Error bounds on the C4–C6 spin correlation in 4-cyanopyridine

4-Cyanopyridine, C₆H₄N₂, is the planar ring N–CH–CH–C(CN)–CH–CH, numbered 1 to 6 in that order, with C7–N8 on C4. The ring atoms lie on a circle in the yz plane, with z pointing from its centre to N1 and numbers increasing from +z towards +y, and outside bonds are radial. Its bonds, and their symmetric copies, are N1–C2 = 1.33, C2–C3 = 1.40, C3–C4 = 1.41, C4–C7 = 1.44, C7–N8 = 1.16 and C–H = 1.09 Å. Ĥ is the Coulomb Hamiltonian of 8 π electrons (46 more are frozen) in 8 orbitals: π₁² π₂² π₃² π₄² of Hartree–Fock (RHF) in cc-pVDZ, and the 4 virtual π combinations closest to the STO-3G space. Its rounded integrals define a finite-basis problem, not the continuum one. Energies are in mEh, with totals counted from E(RHF) = −338.448 Eh. The Fock levels are π₁ −576 (18% each on C4 and N1), π₂ −507 (35% on C7), π₃ −393 (28% on C4), π₄ −372 (26% each on C3 and C5), π₅ 141 (25% on C4), π₆ 198 (26% each on C2 and C6), π₇ 332 (31% on C7) and π₈ 450 (23% on C4). Percentages are uncertified weights of orbitals on atoms and, below, of vectors in excitations i → a of the RHF determinant (only the largest are listed).

ψ is the lowest of 924 ¹A₁ states (in C₂v), and A is the C4–C6 spin correlation, the scalar product of the π spins on the two atoms, averaged over its C₂v images. Operators are projected on these states. Atomic orbitals are the valence STO-3G functions, projected on the active orbitals and Löwdin-orthogonalized. Enclose ⟨A⟩ in ψ from the means E, a and standard deviations σ, Δ of Ĥ, A in trial states φ: configuration interaction truncated by excitation rank. A sharp floor under the second level may be used. Bounds are rounded outwards. Widths are taken from the printed bounds; other table entries, intermediate steps and diagnostics use unrounded values.

As an exception, ratios quoted in the text come from the printed numbers. Bounds on sin θ are rounded up, and the worst-case cos θ down.

On the ¹A₁ states, verified factorizations give A₋ = −0.5 ≤ A ≤ A₊ = 0.25. The determinant's Δ² = 0.153² is 14% π₃ π₄ → π₅ π₆, 13% π₃ π₄ → π₆ π₈ and 8.9% π₁ π₄ → π₅ π₆, and its σ² = 282² is 8.6% π₃ π₄ → π₅ π₆, 8.2% π₄² → π₆² and 7.1% π₂ π₃ → π₅ π₇. The second ¹A₁ level (16% π₃² → π₅²), rounded down, is β = 256. A verified Cholesky factorization of Ĥ − β plus a rank-one term proves that only ψ lies below it (this step needs the whole matrix, and is not timed below).

Write ψ = φ cos θ + χ sin θ, with χ ⊥ φ. Any admixture of levels above β adds to the spread of φ's energy, so (Temple, Eckart) tan θ ≤ σ/(β − E), which for CISD is 109.0/(256 + 90.1): at worst, sin θ = 0.3004 and cos θ = 0.9538. If B ⪰ 0 has mean b in φ, Cauchy–Schwarz gives ⟨B⟩ ≥ ⟨ψ|B|φ⟩²/b ≥ (b cos θ − Δ sin θ)²/b for a positive bracket (Weinhold). Here a = 0.0390 and Δ = 0.1621. For B = A + 0.5 the bracket is 0.5390×0.9538 − 0.1621×0.3004 = 0.4654, so ⟨A⟩ ≥ −0.5 + 0.4654²/0.5390 ≈ −0.099. For B = 0.25 − A the bracket is 0.2110×0.9538 − 0.1621×0.3004 = 0.1526, so ⟨A⟩ ≤ 0.25 − 0.1526²/0.2110 ≈ 0.140.

The same steps for each trial state, with the milliseconds taken to find it, give:
φ | dimension | ms | E | σ | a | Δ | sin θ ≤ | lower | upper
RHF | 1 | <0.1 | 0.0 | 282 | −0.0005 | 0.153 | 0.742 | −0.402 | 0.239
CISD | 87 | 0.4 | −90.1 | 109 | 0.0390 | 0.162 | 0.301 | −0.099 | 0.140
CISDT | 299 | 3 | −91.3 | 104 | 0.0382 | 0.163 | 0.287 | −0.092 | 0.135
CISDTQ | 625 | 14 | −98.3 | 24.3 | 0.0462 | 0.167 | 0.0684 | 0.021 | 0.070
CISDTQ5 | 837 | 37 | −98.4 | 21.2 | 0.0462 | 0.167 | 0.0598 | 0.024 | 0.067
CISDTQ56 | 913 | 58 | −98.5 | 2.22 | 0.0465 | 0.168 | 0.00627 | 0.0443 | 0.0487

The RHF value, −0.00049, is first excluded by CISDTQ, and CISDTQ56 proves that correlation in this space raises ⟨A⟩ by 0.0447 to 0.0492. ⟨A⟩ is positive, as CISDTQ is the first to prove; RHF has it wrong. The width at CISDTQ56 is 9.4% of 0.0470, the distance from RHF's −0.0005 to the uncertified true 0.0465.

Diagonalization (uncertified) gives E₀ = −98.54 and ⟨A⟩ = 0.04652, and locates the slack. For some of the trial states, the table compares the bound on sin θ that an exact E₀ would allow with the true value, and then shows what the error χ is made of and how much it changes ⟨A⟩:
φ | E − E₀ | Eckart's √((E − E₀)/(β − E₀)) | true sin θ | χ | cosine of χ and (A − a)φ | linear term, sin 2θ ⟨χ, Aφ⟩ | ⟨A⟩ − a
CISD | 8.4 | 0.16 | 0.086 | 68% quadruples | 0.26 | 0.0072 | 0.0076
CISDT | 7.3 | 0.15 | 0.077 | 85% quadruples | 0.31 | 0.0077 | 0.0083
CISDTQ | 0.25 | 0.027 | 0.011 | 65% 6-fold excitations | 0.085 | 0.00031 | 0.00031
CISDTQ5 | 0.19 | 0.023 | 0.0090 | 95% 6-fold excitations | 0.11 | 0.00034 | 0.00035
CISDTQ56 | 0.0014 | 0.0021 | 0.00065 | 82% 8-fold excitations | 0.014 | 3.1×10⁻⁶ | 3.1×10⁻⁶

At CISDT, the bound on sin θ is 3.7 times the truth: it allows for an error only 355 above E₀, while the root-mean-square excitation is 1350.

With CISDTQ56's sin θ ≤ 0.00627, the same quantity at some other places (* averaged over equivalent places) is bounded too:
place | range | RHF | a | Δ | lower | upper
N1–C2* | [−0.5, 0.25] | −0.1656 | −0.2466 | 0.235 | −0.2496 | −0.2436
C2–C3* | [−0.75, 0.25] | −0.1646 | −0.2430 | 0.258 | −0.2463 | −0.2397
C3–C4* | [−0.5, 0.25] | −0.1559 | −0.2298 | 0.238 | −0.2328 | −0.2267
C4–C7 | [−0.75, 0.25] | −0.027 | −0.0418 | 0.310 | −0.0458 | −0.0379
C7–N8 | [−0.75, 0.25] | −0.345 | −0.4638 | 0.366 | −0.4684 | −0.4592
N1–C3* | [−0.5, 0.25] | 0 | 0.0504 | 0.167 | 0.0483 | 0.0526
N1–C4 | [−0.75, 0.25] | −0.0344 | −0.0801 | 0.332 | −0.0843 | −0.0758

This proves the order C7–N8 < {N1–C2, C2–C3} < C3–C4 < N1–C4 < C4–C7 < {C4–C6, N1–C3}.